Bounds along a uniform stretch of B₂⁸⁺

Two electrons move in the continuum around fixed nuclei: B(1) and B(2) are a distance R apart. In atomic units Ĥ = h₁ + h₂ + 1/r₁₂ + 25/R, with h = −∇²/2 − 5/r_B(1) − 5/r_B(2), and the last term of Ĥ is the Coulomb energy among the centres. A third electron is also added, with its own h and repulsions. The point group is D∞h, of whose rotations about the z axis only multiples of 45° are used to sort the states. Enclose the lowest singlet, triplet, doublet and quartet at R = 0.2, 0.4, 0.6, 1, 1.25 and 2, and the two-electron levels between those sizes.

Bounds are rounded outwards (lower ones down, upper ones up), with a²L rounded down and the tangents' coefficients up. Gaps come from the printed numbers.

Certified lower bounds on the lowest few levels of h are:

R | 1σg | 1σu | 2σg | 1πu
0.2 | −36.296 | −14.121 | −10.574 | −11.853
0.4 | −27.567 | −16.689 | −9.022 | −10.720
0.6 | −22.774 | −17.537 | −7.973 | −9.662
1 | −18.116 | −16.939 | −7.652 | −8.035
1.25 | −16.753 | −16.319 | −7.808 | −7.290
2 | −15.020 | −15.003 | −6.829 | −5.818

The electrons' repulsion is positive, so filling those levels gives a lower bound, called bare. Bazley's bound restores part of the repulsion, by the Cauchy–Schwarz inequality 1/r₁₂ ≥ (Q r₁₂ Q)⁻¹ on a set Q of orbital pairs. Correlated Gaussians give the upper bound. If that lies below Bazley's bound ρ on the next level of the same symmetry (or a later one, if several are treated together), their residual, weighted by the inverse kinetic energy, gives a third lower bound (Temple and Lehmann). The lowest singlet has no node and so is totally symmetric, while for other spins the lower bounds are taken over every symmetry and Gaussians are tried in the likeliest. The leading configurations' weights are uncertified. These first tables omit the Coulomb energy among the centres, and give in brackets the gap to the upper bound as a share of the trial function's mean electron repulsion W.

R | lowest singlet found | W | bare | Bazley | ρ | best enclosure
0.2 | ¹Σg⁺ (1σg)² over 99% | 4.218 | −72.592 | −68.507 (6.0%) | −45.12 | [−68.25569708, −68.25568897] (0.00019%)
0.4 | ¹Σg⁺ (1σg)² over 99% | 3.098 | −55.134 | −52.147 (7.0%) | −35.16 | [−51.9306919, −51.9306707] (0.00068%)
0.6 | ¹Σg⁺ (1σg)² 99% | 2.414 | −45.548 | −43.156 (6.1%) | −32.88 | [−43.0082519, −43.0082221] (0.0012%)
1 | ¹Σg⁺ (1σg)² 88%, (1σu)² 11% | 1.378 | −36.232 | −34.619 (4.5%) | −31.73 | [−34.5575719, −34.5574745] (0.0071%)
1.25 | ¹Σg⁺ (1σg)² 69%, (1σu)² 30% | 0.901 | −33.506 | −32.349 (2.5%) | −30.3 | [−32.326506, −32.326404] (0.011%)
2 | ¹Σg⁺ (1σg)² 50%, (1σu)² 49% | 0.504 | −30.040 | −29.520 (2.4%) | −27.354 | [−29.5078433, −29.5077604] (0.016%)

R | lowest triplet found | W | bare | Bazley | ρ | best enclosure
0.2 | ³Σu⁺ 1σg 1σu over 99% | 2.158 | −50.417 | −48.234 (1.3%) | −41.26 | [−48.2050855, −48.2050364] (0.0023%)
0.4 | ³Σu⁺ 1σg 1σu over 99% | 1.948 | −44.256 | −42.318 (2.0%) | −32.96 | [−42.2793662, −42.2793115] (0.0028%)
0.6 | ³Σu⁺ 1σg 1σu over 99% | 1.583 | −40.311 | −38.735 (1.7%) | −28.156 | [−38.7077291, −38.7077014] (0.0017%)
1 | ³Σu⁺ 1σg 1σu over 99% | 1.035 | −35.055 | −34.019 (1.8%) | −23.391 | [−34.0004551, −34.0004441] (0.0011%)
1.25 | ³Σu⁺ 1σg 1σu over 99% | 0.823 | −33.072 | −32.248 (1.6%) | −22.99 | [−32.23473862, −32.23472996] (0.0011%)
2 | ³Σu⁺ 1σg 1σu over 99% | 0.504 | −30.023 | −29.519 (2.3%) | −20.973 | [−29.5076215, −29.5076066] (0.0030%)

R | lowest doublet found | W | bare | Bazley | ρ | best enclosure
0.2 | ²Σu⁺ | 8.512 | −86.713 | −78.100 (4.1%) | −72.49 | [−77.75585, −77.74695] (0.10%)
0.4 | ²Σu⁺ | 7.458 | −71.823 | −64.474 (5.4%) | −56.55 | [−64.07159, −64.06937] (0.030%)
0.6 | ²Σu⁺ | 6.335 | −63.085 | −56.879 (5.5%) | −47.61 | [−56.53259, −56.53129] (0.021%)
1 | ²Σu⁺ | 4.886 | −53.171 | −48.399 (6.0%) | −38.99 | [−48.106820, −48.106058] (0.016%)
1.25 | ²Σu⁺ | 4.421 | −49.825 | −45.527 (6.7%) | −37.5 | [−45.231924, −45.231164] (0.017%)
2 | ²Σu⁺ | 3.811 | −45.043 | −41.372 (8.2%) | −34.48 | [−41.344, −41.058637] (7.5%)

R | lowest quartet found | W | bare | Bazley | ρ | best enclosure
0.2 | ⁴Πg | 5.426 | −62.270 | −56.645 (1.2%) | −51.89 | [−56.6322, −56.5783] (0.99%)
0.4 | ⁴Πg | 4.942 | −54.976 | −49.947 (2.2%) | −45.76 | [−49.8611, −49.8379] (0.47%)
0.6 | ⁴Πg | 4.256 | −49.973 | −45.649 (2.0%) | −41.96 | [−45.5784, −45.5618] (0.39%)
1 | ⁴Πg | 3.208 | −43.090 | −39.832 (2.0%) | −36.91 | [−39.7834, −39.7686] (0.46%)
1.25 | ⁴Σu⁺ | 3.059 | −40.880 | −37.773 (2.1%) | −36.7 | [−37.7235, −37.7078] (0.51%)
2 | ⁴Σu⁺ | 2.245 | −36.852 | −34.587 (1.7%) | −33.26 | [−34.55415, −34.54841] (0.26%)

The other symmetries are above −39.262 at R = 1 and above −37.547 at 1.25, so ⁴Πg and ⁴Σu⁺ cross between those sizes.

R | triplet − singlet with Bazley's bounds | with the best
0.2 | [20.02168897, 20.3019636] | [20.05060347, 20.05066068]
0.4 | [9.6126707, 9.8676885] | [9.6513045, 9.6513804]
0.6 | [4.2732221, 4.4482986] | [4.3004930, 4.3005505]
1 | [0.5384745, 0.6185559] | [0.5570194, 0.5571278]
1.25 | [0.078404, 0.11427004] | [0.09166538, 0.09177604]
2 | [−0.0112396, 0.0123934] | [0.0001389, 0.0002367]

Scaling lengths by R turns R²Ĥ into a kinetic energy plus R times a fixed potential, so for the total energy R²E is concave. At each size a, adding the centres' unrounded energy gives totals L ≤ E ≤ U. Chords of a²L bound R²E from below, and the trial function, of kinetic energy T, gives the tangent a²T + a(U − T)R from above. U is raised by 0.0001, which covers the rounding of T for R ≥ a/2.

a | singlet [L, U] | T | a²L | tangent | halfway to the next size
0.2 | [56.7443, 56.7445] | 45.8362 | 2.2697 | 1.8335 + 2.1817R | E(0.3) ∈ [22.0, 26.8]
0.4 | [10.5693, 10.5695] | 28.5693 | 1.6910 | 4.5711 − 7.1999R | E(0.5) ∈ [2.4, 3.9]
0.6 | [−1.3416, −1.3414] | 22.8136 | −0.4830 | 8.2129 − 14.4930R | E(0.8) ∈ [−7.9, −5.2]
1 | [−9.5576, −9.5573] | 22.4613 | −9.5576 | 22.4613 − 32.0186R | E(1.125) ∈ [−11.39, −10.71]
1.25 | [−12.3266, −12.3263] | 24.1937 | −19.2604 | 37.8027 − 45.6500R | E(1.625) ∈ [−16.6, −13.8]
2 | [−17.0079, −17.0076] | 24.9739 | −68.0316 | 99.8956 − 83.9630R | —

a | triplet [L, U] | T | a²L | tangent | halfway to the next size
0.2 | [76.7949, 76.7951] | 39.1665 | 3.0717 | 1.5667 + 7.5258R | E(0.3) ∈ [35.0, 42.1]
0.4 | [20.2206, 20.2208] | 33.9120 | 3.2352 | 5.4260 − 5.4764R | E(0.5) ∈ [8.6, 10.7]
0.6 | [2.9589, 2.9591] | 29.4298 | 1.0652 | 10.5948 − 15.8824R | E(0.8) ∈ [−6.2, −3.2]
1 | [−9.0005, −9.0003] | 25.4577 | −9.0005 | 25.4577 − 34.4580R | E(1.125) ∈ [−11.11, −10.51]
1.25 | [−12.2348, −12.2346] | 25.0053 | −19.1169 | 39.0708 − 46.5498R | E(1.625) ∈ [−16.6, −13.8]
2 | [−17.0077, −17.0075] | 24.9765 | −68.0308 | 99.9060 − 83.9680R | —